A sum of squares for a cluster–Ising model on a tetrahedron

Each site has a spin ½ with Pauli matrices X, Y, Z, and a string is a product of these. Enclose the lowest eigenvalue E₀ of
  (a) H = −2X₁Z₂Z₃Z₄ − 2Z₁X₂Z₃Z₄ − 2Z₁Z₂X₃Z₄ − 2Z₁Z₂Z₃X₄ + X₁X₂ + X₁X₃ + X₁X₄ + X₂X₃ + X₂X₄ + X₃X₄
  (b) H = −X₁Z₂Z₃Z₄ − Z₁X₂Z₃Z₄ − Z₁Z₂X₃Z₄ − Z₁Z₂Z₃X₄ + Z₁Z₂ + Z₁Z₃ + Z₁Z₄ + Z₂Z₃ + Z₂Z₄ + Z₃Z₄
  (c) H = −4X₁Z₂Z₃Z₄ − 4Z₁X₂Z₃Z₄ − 4Z₁Z₂X₃Z₄ − 4Z₁Z₂Z₃X₄ + Z₁Z₂ + Z₁Z₃ + Z₁Z₄ + Z₂Z₃ + Z₂Z₄ + Z₃Z₄

Bounds are rounded outwards (lower ones down, upper ones up). Percentages come from the rounded numbers as printed.

(a) Giving each term its own lowest eigenvalue, E₀ ≥ −14. The aim is to write the energy as a constant plus squares A†A, whose means cannot be negative. H is unchanged by the site permutations (1 2 3 4) and (1 2). Average the ground state over the group that these generate, and write ≃ between operators that then have equal means. Then H ≃ −8Z₁Z₂Z₃X₄ + 6X₁X₂. In A†A, two strings with real coefficients leave a cross term only if they commute, and a relative factor i reverses that. Take
  A₁ = 10 − 9X₁Z₂Z₃Z₄ + 2X₁X₂ + 2X₁X₃ + 2X₁X₄
    A₁² = 193 − 180X₁Z₂Z₃Z₄ + 40X₁X₂ + 40X₁X₃ + 40X₁X₄ + 8X₂X₃ + 8X₂X₄ + 8X₃X₄ ≃ 193 − 180Z₁Z₂Z₃X₄ + 144X₁X₂
Let W = A₁², and compare it with the energy term by term:
operator | coefficient in W | in 24H
Z₁Z₂Z₃X₄ | −180 | −192
X₁X₂ | 144 | 144
1 | 193 | 0
So 24H ≃ W − 193 − 12Z₁Z₂Z₃X₄. As ⟨W⟩ ≥ 0 and no string's mean exceeds 1 in size, E₀ ≥ (−193 − 12)/24 = −205/24 ≥ −8.5417.

For an upper bound, start from the state with Z₁Z₂Z₃X₄ = Z₁Z₂X₃Z₄ = Z₁X₂Z₃Z₄ = X₁Z₂Z₃Z₄ = 1. With c = cos θ and s = sin θ, U = exp(iθG/2) has U†PU = cP + i·sPG if P anticommutes with G. Apply U in turn for
  G = Z₁Z₂Y₄, c₁ = 24/25, s₁ = 7/25
  G = Y₁Z₃Z₄, c₂ = 24/25, s₂ = 7/25
Only products of the fixed strings have nonzero means in the starting state, so ⟨X₁Z₂Z₃Z₄⟩ = ⟨Z₁X₂Z₃Z₄⟩ = c₂ = 24/25, ⟨Z₁Z₂X₃Z₄⟩ = ⟨Z₁Z₂Z₃X₄⟩ = c₁ = 24/25, ⟨X₁X₂⟩ = −s₂ = −7/25, ⟨X₁X₃⟩ = ⟨X₁X₄⟩ = ⟨X₂X₃⟩ = ⟨X₂X₄⟩ = 0, ⟨X₃X₄⟩ = −s₁ = −7/25. This gives ⟨H⟩ = −2·(24/25) − 2·(24/25) − 2·(24/25) − 2·(24/25) − 7/25 − 7/25 = −8.24.

Hence −8.5417 ≤ E₀ ≤ −8.24, a gap of 3.7% of the trial energy's depth below the spectrum's mean (at 0). Numerically (uncertified) E₀ ≈ −8.4946, so the upper bound has 84% of the slack.

(b) Term by term, E₀ ≥ −10. Average as before. Then H ≃ −4Z₁Z₂Z₃X₄ + 6Z₁Z₂. Take
  A₁ = 9X₁Z₂Z₃Z₄ − 3iY₁Z₂Z₄ + 3X₁Z₂ − 8Y₁Y₃ + 3X₁Z₄
    A₁†A₁ = 172 + 54Z₁Z₃ + 54Z₃Z₄ − 144Z₁Z₂X₃Z₄ + 54Z₂Z₃ + 18Z₁Z₄ + 18Z₁Z₂ + 18Z₂Z₄ ≃ 172 + 216Z₁Z₂ − 144Z₁Z₂Z₃X₄
Let W = A₁†A₁:
operator | in W | in 36H
Z₁Z₂Z₃X₄ | −144 | −144
Z₁Z₂ | 216 | 216
1 | 172 | 0
So 36H ≃ W − 172. As ⟨W⟩ ≥ 0, E₀ ≥ −43/9 ≥ −4.7778.

For an upper bound, start from the state with Z₁Z₂Z₃X₄ = Z₁Z₂X₃Z₄ = Z₁X₂Z₃Z₄ = X₁Z₂Z₃Z₄ = 1. Apply U in turn for
  G = Z₁Z₂Y₄, c₁ = 15/17, s₁ = −8/17
  G = Y₂Z₃Z₄, c₂ = 15/17, s₂ = −8/17
Then ⟨X₁Z₂Z₃Z₄⟩ = ⟨Z₁X₂Z₃Z₄⟩ = c₂ = 15/17, ⟨Z₁Z₂X₃Z₄⟩ = ⟨Z₁Z₂Z₃X₄⟩ = c₁ = 15/17, ⟨Z₁Z₂⟩ = s₂ = −8/17, ⟨Z₁Z₃⟩ = ⟨Z₁Z₄⟩ = ⟨Z₂Z₃⟩ = ⟨Z₂Z₄⟩ = 0, ⟨Z₃Z₄⟩ = s₁ = −8/17. This gives ⟨H⟩ = −15/17 − 15/17 − 15/17 − 15/17 − 8/17 − 8/17 = −76/17 ≤ −4.4705.

Hence −4.7778 ≤ E₀ ≤ −4.4705, a gap of 6.9% of the trial energy's depth below the spectrum's mean (at 0). Numerically E₀ ≈ −4.7446, so the upper bound has 89% of the slack.

(c) Term by term, E₀ ≥ −22. Average as before. Then H ≃ −16Z₁Z₂Z₃X₄ + 6Z₁Z₂. Take
  A₁ = 8Z₁Z₂X₃Z₄ − iZ₂Y₃Z₄ + Z₂X₃ − 8Y₁Y₃ + X₃Z₄
    A₁†A₁ = 131 + 16Z₁Z₃ + 16Z₁Z₄ − 128X₁Z₂Z₃Z₄ + 16Z₁Z₂ + 2Z₃Z₄ + 2Z₂Z₃ + 2Z₂Z₄ ≃ 131 + 54Z₁Z₂ − 128Z₁Z₂Z₃X₄
Let W = A₁†A₁:
operator | in W | in 9H
Z₁Z₂Z₃X₄ | −128 | −144
Z₁Z₂ | 54 | 54
1 | 131 | 0
So 9H ≃ W − 131 − 16Z₁Z₂Z₃X₄. Thus E₀ ≥ (−131 − 16)/9 = −49/3 ≥ −16.3334.

For an upper bound, take the state with Z₁Z₂Z₃X₄ = Z₁Z₂X₃Z₄ = Z₁X₂Z₃Z₄ = X₁Z₂Z₃Z₄ = 1. Only products of the fixed strings have nonzero means, so ⟨Z₁Z₂⟩ = ⟨Z₁Z₃⟩ = ⟨Z₁Z₄⟩ = ⟨Z₂Z₃⟩ = ⟨Z₂Z₄⟩ = ⟨Z₃Z₄⟩ = 0. This gives ⟨H⟩ = −4 − 4 − 4 − 4 = −16.

Hence −16.3334 ≤ E₀ ≤ −16, a gap of 2.1% of the trial energy's depth below the spectrum's mean (at 0). Numerically E₀ ≈ −16.2983, so the upper bound has 89% of the slack.